Where Temple's bound loses for ¹Σg⁺, ³Σu⁺ and ¹Σu⁺ in O₂¹⁴⁺ at R = 0.15 bohr

Two electrons move in the continuum around fixed nuclei: O(1) and O(2) are a distance R apart, where R = 0.15. In atomic units Ĥ = h₁ + h₂ + 1/r₁₂, with h = −∇²/2 − 8/r_O(1) − 8/r_O(2). Energies omit the nuclear repulsion, 64/0.15 ≈ 426.667. The point group is D∞h, of whose rotations about the z axis only multiples of 45° are used to sort the states. In each of the sectors ¹Σg⁺ (totally symmetric), ³Σu⁺ (transforming like z) and ¹Σu⁺, the levels are E₀ ≤ E₁ ≤ …, with each multiplet counted once. How is a trial function's residual spread over kinetic energy, and what does weighting it gain?

Bounds are rounded outwards (lower ones and ρ down, upper ones up), and gaps and percentages come from the printed numbers. Gaps, w and w·m are rounded up, and shares of ‖r‖² down.

Certified lower bounds on the levels of h include −87.190 (1σg), −37.672 (1σu), −26.131 (2σg), −15.640 (2σu), −14.502 (3σg) and −8.564 (3σu). Their sums bound the levels of Ĥ, as the repulsion is positive. Bazley's projection, 1/r₁₂ ≥ (Q r₁₂ Q)⁻¹ with Q spanned by the pairs of 42 orbitals, restores part of it:

sector | some low configurations without repulsion | Bazley's E₀ ≥ | Bazley's E₁ ≥
¹Σg⁺ | (1σg)² −174.380, 1σg 2σg −113.321, 1σg 3σg −101.692 | −168.290 | −110.613
³Σu⁺ | 1σg 1σu −124.862, 1σg 2σu −102.830, 1σg 3σu −95.754 | −121.380 | −101.171
¹Σu⁺ | 1σg 1σu −124.862, 1σg 2σu −102.830, 1σg 3σu −95.754 | −120.178 | −100.979

For a normalized ψ of K symmetrized correlated Gaussians, λ = ⟨Ĥ⟩ is an upper bound and r = (Ĥ − λ)ψ is the residual. If λ < ρ ≤ E₁, then (Ĥ − E₀)(Ĥ − ρ) ≥ 0, which gives Temple's E₀ ≥ λ − ‖r‖²/(ρ − λ). Even with half its kinetic energy, h is certified to stay above −131. So with T the electrons' kinetic energy and any s > 0, Ĥ + c ≥ (T + s)/2 for c = 262 + s/2. Dividing the product by Ĥ + c discounts the residual's short wavelengths, and gives the weighted bound E₀ ≥ λ − μ(ρ + c)/(ρ − λ) for a certified μ ≥ 2⟨r|(T + s)⁻¹|r⟩. Both norms are rounded up far enough to cover the rounding of λ.

Both norms come from m(t) = ⟨r|exp(−tT)|r⟩, in which kinetic energies above about 1/t are damped: ‖r‖² = m(0), and μ must be at least 2∫exp(−st)m(t)dt over t > 0. That integrand is convex, so trapezoids overestimate it, and any μ ≥ Σ w·m will do. The weight w is exp(−st) times the lengths of the intervals beside t, with 2/s for the unbounded one. Each sector's first table has m for several bases, and that sum for the largest, all rounded up. Its second compares some smaller bases' gaps with their error, estimated by the height δ of their λ above the best one.

¹Σg⁺ has ρ = −110.62, s = 50 and c = 287:

t | m, K = 8 | m, K = 32 | m, K = 128 | w | w·m
0 | 989 | 190 | 37.7 | 1.00×10⁻⁸ | 3.77×10⁻⁷
1×10⁻⁸ | not computed | not computed | 9.18 | 5.00×10⁻⁸ | 4.59×10⁻⁷
5×10⁻⁸ | not computed | not computed | 1.43 | 1.90×10⁻⁷ | 2.72×10⁻⁷
2×10⁻⁷ | not computed | not computed | 0.298 | 9.50×10⁻⁷ | 2.84×10⁻⁷
1×10⁻⁶ | not computed | 19.2 | 0.0885 | 4.80×10⁻⁶ | 4.25×10⁻⁷
5×10⁻⁶ | 347 | 7.17 | 0.0302 | 1.90×10⁻⁵ | 5.74×10⁻⁷
2×10⁻⁵ | 136 | 2.72 | 0.0121 | 9.50×10⁻⁵ | 1.15×10⁻⁶
0.0001 | 51.3 | 0.722 | 0.00354 | 0.000478 | 1.70×10⁻⁶
0.0005 | 15.8 | 0.143 | 0.000685 | 0.00186 | 1.28×10⁻⁶
0.002 | 3.07 | 0.0256 | 0.000113 | 0.00860 | 9.72×10⁻⁷
0.01 | 0.319 | 0.00271 | 1.43×10⁻⁵ | 0.0292 | 4.18×10⁻⁷

The sum is at most 7.92×10⁻⁶. With μ = 7.92×10⁻⁶ and λ = −167.8338069 the gap is 7.92×10⁻⁶·176.38/57.2138069 ≤ 0.0000245, against Temple's 37.7/57.2138069 ≤ 0.659. So E₀ ∈ [−167.8338314, −167.8338069].

K | λ | δ | ‖r‖² | μ | Temple gap/δ | weighted gap/δ
2 | −166.437 | 1.40 | 4150 | 3.40 | 53 | 7.7
4 | −167.522 | 0.312 | 2270 | 0.767 | 128 | 7.6
8 | −167.787 | 0.0468 | 989 | 0.115 | 370 | 7.6
16 | −167.8260 | 0.00781 | 486 | 0.0207 | 1088 | 8.2
32 | −167.83327 | 0.000537 | 190 | 0.00159 | 6184 | 9.1

³Σu⁺ has ρ = −101.18, s = 50 and c = 287:

t | m, K = 8 | m, K = 32 | m, K = 128 | w | w·m
0 | 1360 | 277 | 38.6 | 5.00×10⁻⁸ | 1.93×10⁻⁶
5×10⁻⁸ | not computed | not computed | 5.66 | 2.00×10⁻⁷ | 1.14×10⁻⁶
2×10⁻⁷ | not computed | not computed | 1.60 | 9.50×10⁻⁷ | 1.52×10⁻⁶
1×10⁻⁶ | not computed | 82.4 | 0.407 | 4.80×10⁻⁶ | 1.96×10⁻⁶
5×10⁻⁶ | not computed | 21.9 | 0.138 | 1.90×10⁻⁵ | 2.63×10⁻⁶
2×10⁻⁵ | 550 | 7.69 | 0.0542 | 9.50×10⁻⁵ | 5.15×10⁻⁶
0.0001 | 217 | 2.67 | 0.0197 | 0.000478 | 9.42×10⁻⁶
0.0005 | 57.9 | 0.671 | 0.00540 | 0.00186 | 1.01×10⁻⁵
0.002 | 16.4 | 0.134 | 0.00101 | 0.00860 | 8.69×10⁻⁶
0.01 | 2.02 | 0.0171 | 8.55×10⁻⁵ | 0.0292 | 2.50×10⁻⁶

The sum is at most 4.51×10⁻⁵. With μ = 4.51×10⁻⁵ and λ = −121.319075 the gap is 4.51×10⁻⁵·185.82/20.139075 ≤ 0.000417, against Temple's 38.6/20.139075 ≤ 1.92. So E₀ ∈ [−121.319492, −121.319075].

K | λ | δ | ‖r‖² | μ | Temple gap/δ | weighted gap/δ
2 | −117.707 | 3.61 | 3500 | 6.67 | 59 | 21
4 | −120.144 | 1.18 | 2700 | 2.47 | 121 | 21
8 | −121.078 | 0.241 | 1360 | 0.493 | 284 | 19
16 | −121.293 | 0.0261 | 707 | 0.0649 | 1347 | 23
32 | −121.3168 | 0.00228 | 277 | 0.00600 | 6033 | 24

¹Σu⁺ has ρ = −100.98, s = 50 and c = 287:

t | m, K = 16 | m, K = 64 | m, K = 256 | w | w·m
0 | 908 | 94.1 | 28.1 | 5.00×10⁻⁸ | 1.41×10⁻⁶
5×10⁻⁸ | not computed | not computed | 1.90 | 2.00×10⁻⁷ | 3.80×10⁻⁷
2×10⁻⁷ | not computed | 25.2 | 0.454 | 9.50×10⁻⁷ | 4.32×10⁻⁷
1×10⁻⁶ | not computed | 8.94 | 0.0920 | 4.80×10⁻⁶ | 4.42×10⁻⁷
5×10⁻⁶ | not computed | 2.75 | 0.0308 | 1.90×10⁻⁵ | 5.86×10⁻⁷
2×10⁻⁵ | 215 | 0.845 | 0.0140 | 9.50×10⁻⁵ | 1.33×10⁻⁶
0.0001 | 55.6 | 0.212 | 0.00458 | 0.000478 | 2.19×10⁻⁶
0.0005 | 14.3 | 0.0473 | 0.000948 | 0.00186 | 1.77×10⁻⁶
0.002 | 3.07 | 0.00883 | 0.000149 | 0.00860 | 1.29×10⁻⁶
0.01 | 0.331 | 0.000724 | 9.91×10⁻⁶ | 0.0292 | 2.90×10⁻⁷

The sum is at most 1.02×10⁻⁵. With μ = 1.02×10⁻⁵ and λ = −119.8468597 the gap is 1.02×10⁻⁵·186.02/18.8668597 ≤ 0.0001006, against Temple's 28.1/18.8668597 ≤ 1.49. So E₀ ∈ [−119.8469603, −119.8468597].

K | λ | δ | ‖r‖² | μ | Temple gap/δ | weighted gap/δ
2 | −116.059 | 3.79 | 3450 | 6.91 | 60 | 22
4 | −118.661 | 1.19 | 2730 | 2.54 | 130 | 22
8 | −119.590 | 0.257 | 1650 | 0.604 | 345 | 23
16 | −119.795 | 0.0519 | 908 | 0.129 | 930 | 25
32 | −119.8435 | 0.00336 | 347 | 0.00881 | 5475 | 26

At most 2.72 m(t) of ‖r‖² can lie at kinetic energies T < 1/t, so the rest lies higher. That share is shown for the largest basis, using a lower bound on its ‖r‖². The table also gives the factors by which the error and the two norms fall as K grows, and the enclosure's width relative to the ionization energy (the ion's ground energy, from a separate trial function, less this level's upper bound: −87.188 + 167.833 = 80.645 for ¹Σg⁺, −87.188 + 121.319 = 34.131 for ³Σu⁺, −87.188 + 119.846 = 32.658 for ¹Σu⁺).

sector | share of ‖r‖² | K | δ falls by | μ by | ‖r‖² by | width | seconds for the largest basis
¹Σg⁺ | 1 − 2.72·1.43/37.5 ≥ 89% at T > 20000000 | 8 → 32 | 87 | 72 | 5.2 | 0.000030% | 10
³Σu⁺ | 1 − 2.72·1.60/38.5 ≥ 88% at T > 5000000 | 8 → 32 | 106 | 82 | 4.9 | 0.0012% | 8.6
¹Σu⁺ | 1 − 2.72·1.90/27.6 ≥ 81% at T > 20000000 | 8 → 32 | 76 | 69 | 4.8 | 0.00031% | 31